Free energy of the spin-½ transverse-field Ising antiferromagnet on the dual bow-tie lattice at T = 2

The infinite dual bow-tie lattice has sites A, B and C in each cell (x,y). The bonds are A–B, A–B(1,0), A–C(0,−1), B–C, B–C(−1,0) and their translates, where a bare letter means cell 0. Each site has Pauli matrices X, Y, Z, and H is the sum of XᵢXⱼ over bonds and −2 Zᵢ over sites. Bound f = −T ln tr e^(−H/T) per site.

Bounds are rounded outwards (lower ones down, upper ones up). Gaps and their scale Δ come from the printed numbers, and Δ is rounded up.

Cover the lattice with copies of a tile of N sites. The product of their Gibbs states gives Nf ≤ −T ln tr e^(−H_tile/T) + ⟨cut bonds⟩ (Gibbs–Bogoliubov). For a lower bound, put bonds related by H's symmetries in one class, and divide each coupling in the tile by the share of its class that the tiles keep. H is then the mean of that tiling's symmetric images, and as f is concave in H, Nf is at least the scaled tile's free energy.

The tile 1 = B, 2 = C, 3 = A(0,1) has these levels.
even number of ↓: on ↑↑↑, ↑↓↓, ↓↑↓, ↓↓↑, [−6, 1, 0, 1; 1, 2, 1, 0; 0, 1, 2, 1; 1, 0, 1, 2] gives −6.250, 0.727, 2, 3.523
odd number of ↓: on ↑↑↓, ↑↓↑, ↓↑↑, ↓↓↓, [−2, 1, 0, 1; 1, −2, 1, 0; 0, 1, −2, 1; 1, 0, 1, 6] gives −3.523, −2, −0.727, 6.250
With them unrounded, the trace is e^(3.125) + e^(1.76) + e^(1) + e^(0.36) + e^(−0.36) + … ≈ 34.01, and the cut bonds average zero, so f ≤ −2.3511. Scaling 1–2 by 4 makes the trace e^(3.9072) + e^(3.166) + e^(1.682) + e^(0.94) + e^(−0.94) + … ≈ 82.04, so f ≥ −2.9382.

These are the bounds from the most compact tiles found, with times that leave out that search.
N | bonds kept | f ≥ | f ≤ | time
3 | 2 of 5 | −2.9382 | −2.3511 | 0.01 s
6 | 6 of 10 | −2.6921 | −2.4072 | 0.01 s
9 | 10 of 15 | −2.6460 | −2.4228 | 0.1 s

Now order the sites by y, then x, then letter. Give each a shield, a few earlier sites, and let h be its bonds to earlier sites plus its field. By strong subadditivity, f is at least the mean over sites of ⟨h⟩ − T[S(site and shield) − S(shield)]. Each term alone is at least −T ln λmax(R), where R is e^(−h/T) traced over the site.
A has the earlier neighbour C(0,−1), and R = 3.386. Its shield then grows by C(−1,0), A(−1,0), C(1,−1).
B has the earlier neighbours A, C(−1,0), A(−1,0), and R has eigenvalues 3.386 (×6), 6.231 (×2). Its shield then grows by C(1,−1).
C has the earlier neighbour B, and R = 3.386. Its shield then grows by A, C(1,−1), C(−1,0).
So −(2/3) ln(3.386 × 6.231 × 3.386) gives f ≥ −2.85. The Markov entropy decomposition instead minimizes that mean over density matrices that agree wherever their images under H's symmetries overlap, with shields grown to k sites. Its gap to the best tiling's f ≤ −2.4228 is given relative to Δ = 1.15, the most that the best lower bound lets f lie below −T ln 2.
k | unknown averages | f ≥ | gap/Δ | time
1 | 60 | −2.6492 | 20% | 0.2 s
2 | 70 | −2.5874 | 14% | 0.1 s
3 | 146 | −2.5495 | 11% | 0.1 s
4 | 567 | −2.5309 | 9.4% | 0.9 s

These are some uncertified averages in the density matrices that attain those bounds, with a dash where none of them holds the sites.
average | k = 1 | k = 2 | k = 4
⟨XX⟩ on A, B | −0.522 | −0.456 | −0.384
⟨XX⟩ on A, C(0,−1) | −0.349 | −0.368 | −0.358
⟨Z⟩ on A | 0.590 | 0.622 | 0.653
⟨Z⟩ on B | 0.578 | 0.594 | 0.617
⟨XX⟩ on A, C(−1,0) | 0.669 | 0.323 | 0.221
⟨XX⟩ on C(0,−1), C(−1,0) | – | −0.637 | −0.206
⟨XX⟩ on A, A(−1,0) | 0.669 | 0.659 | 0.214
⟨XX⟩ on C(−1,0), A(−1,0) | 0.669 | 0.315 | 0.259

For comparison, the high-temperature series −T ln 2 − (17/6)T⁻¹ + (121/36)T⁻³ is no bound. It is set beside the bounds on f here.
T | k = 3 ≥ | tiles ≤ | series
8 | −5.898 | −5.859 | −5.893
4 | −3.448 | −3.372 | −3.428
2 | −2.550 | −2.422 | −2.383
1 | −2.356 | −2.185 | −0.165
1/2 | −2.348 | −2.151 | 20.876